A conformal image of the disc, of degree 7

The region is the image of |z| < 1 under f = z + z²/4 + z³/6 + z⁴/8 + z⁵/10 + z⁶/12 + z⁷/28. Bound the lowest eigenvalue λ of the continuum −∇² with a hard wall.

Bounds are rounded outwards (lower ones down, upper ones up). Gaps and percentages come from the printed bounds.

Here f′ = 1 + z/2 + z²/2 + z³/2 + z⁴/2 + z⁵/2 + z⁶/4. As (1 − z)f′ = 1 − z/2 − z⁶/4 − z⁷/4 has a positive real part, f is close-to-convex and so one-to-one (Kaplan). Pulled back to the disc, with z = r exp(iθ), the problem is −∇²ψ = λ|f′|²ψ. The area is π(1 + 1/8 + 1/12 + 1/16 + 1/20 + 1/24 + 1/112) ≤ 1.37143π, so with j = 2.4048255…, Faber–Krahn gives λ ≥ j²/1.37143 ≥ 4.216. The trial state 1 − r² gives λ ≤ 1/(1/6 + 1/96 + 1/240 + 1/480 + 1/840 + 1/1344 + 1/8064) ≤ 5.394. The torsion function solves −∇²w₁ = |f′|² term by term:

source | term of w₁ | ∫source×w₁/π
1 | (1 − r²)/4 | 529/3584
r²/4 | (1 − r⁴)/64 | 0.012657
r⁴/4 | (1 − r⁶)/144 | 0.006450
r⁶/4 | (1 − r⁸)/256 | 0.003923
r⁸/4 | (1 − r¹⁰)/400 | 0.002643
r¹⁰/4 | (1 − r¹²)/576 | 0.001903
r¹²/16 | (1 − r¹⁴)/3136 | 0.000359
r × cos θ | (r − r³)/8 × cos θ | 0.016648
r³/2 × cos θ | (r − r⁵)/48 × cos θ | 0.004330
r⁵/2 × cos θ | (r − r⁷)/96 × cos θ | 0.002671
r⁷/2 × cos θ | (r − r⁹)/160 × cos θ | 0.001818
r⁹/2 × cos θ | (r − r¹¹)/240 × cos θ | 0.001320
r¹¹/4 × cos θ | (r − r¹³)/672 × cos θ | 0.000501
r² × cos 2θ | (r² − r⁴)/12 × cos 2θ | 0.005890
r⁴/2 × cos 2θ | (r² − r⁶)/64 × cos 2θ | 0.001815
r⁶/2 × cos 2θ | (r² − r⁸)/120 × cos 2θ | 0.001234
r⁸/2 × cos 2θ | (r² − r¹⁰)/192 × cos 2θ | 0.000895
r¹⁰/4 × cos 2θ | (r² − r¹²)/560 × cos 2θ | 0.000340
r³ × cos 3θ | (r³ − r⁵)/16 × cos 3θ | 0.002595
r⁵/2 × cos 3θ | (r³ − r⁷)/80 × cos 3θ | 0.000879
r⁷/2 × cos 3θ | (r³ − r⁹)/144 × cos 3θ | 0.000636
r⁹/4 × cos 3θ | (r³ − r¹¹)/448 × cos 3θ | 0.000241
r⁴ × cos 4θ | (r⁴ − r⁶)/20 × cos 4θ | 0.001243
r⁶/2 × cos 4θ | (r⁴ − r⁸)/96 × cos 4θ | 0.000447
r⁸/4 × cos 4θ | (r⁴ − r¹⁰)/336 × cos 4θ | 0.000169
r⁵ × cos 5θ | (r⁵ − r⁷)/24 × cos 5θ | 0.000589
r⁷/4 × cos 5θ | (r⁵ − r⁹)/224 × cos 5θ | 0.000111
r⁶/2 × cos 6θ | (r⁶ − r⁸)/56 × cos 6θ | 0.000080

The last column adds up to m₁ ≤ 0.21999. The disc with the same torsional rigidity πm₁ has a lower level (Kohler-Jobin), so λ ≥ j²/√(8m₁) ≥ 4.3593. Iterate −∇²wₙ₊₁ = |f′|²wₙ exactly, with mₙ = ∫|f′|²wₙ/π and m₀ = area/π. Then wₙ has the energy m₂ₙ₋₁/m₂ₙ, an upper bound, and the variance m₂ₙ₋₂/m₂ₙ − (m₂ₙ₋₁/m₂ₙ)². From below, Payne–Rayner's (∫ψ)² ≥ (4π/λ)∫ψ² gives λ²ⁿ⁺¹ ≥ 4/m₂ₙ, and Temple can use λ₂ ≥ 8.43, twice Faber–Krahn's bound (Krahn–Szegő).

n | m₂ₙ₋₁ | m₂ₙ | variance | Payne–Rayner | Temple | upper | Temple's gap/upper | time so far
1 | 0.21998764 | 0.047265548 | 7.353 | 4.3904 | 2.706 | 4.6543 | 42% | 5 ms
2 | 0.010492547 | 0.0023426156 | 0.115 | 4.4306 | 4.449 | 4.479 | 0.67% | 30 ms
3 | 0.00052363220 | 0.00011707458 | 0.0051 | 4.4428 | 4.4713 | 4.47264 | 0.030% | 0.1 s

The best mixtures of the first two, three and four iterates put λ in [4.459, 4.474], [4.47220, 4.47231] and [4.472289, 4.472291]. Against the last upper bound, Faber–Krahn is 5.7% too low, and Kohler-Jobin 2.5%.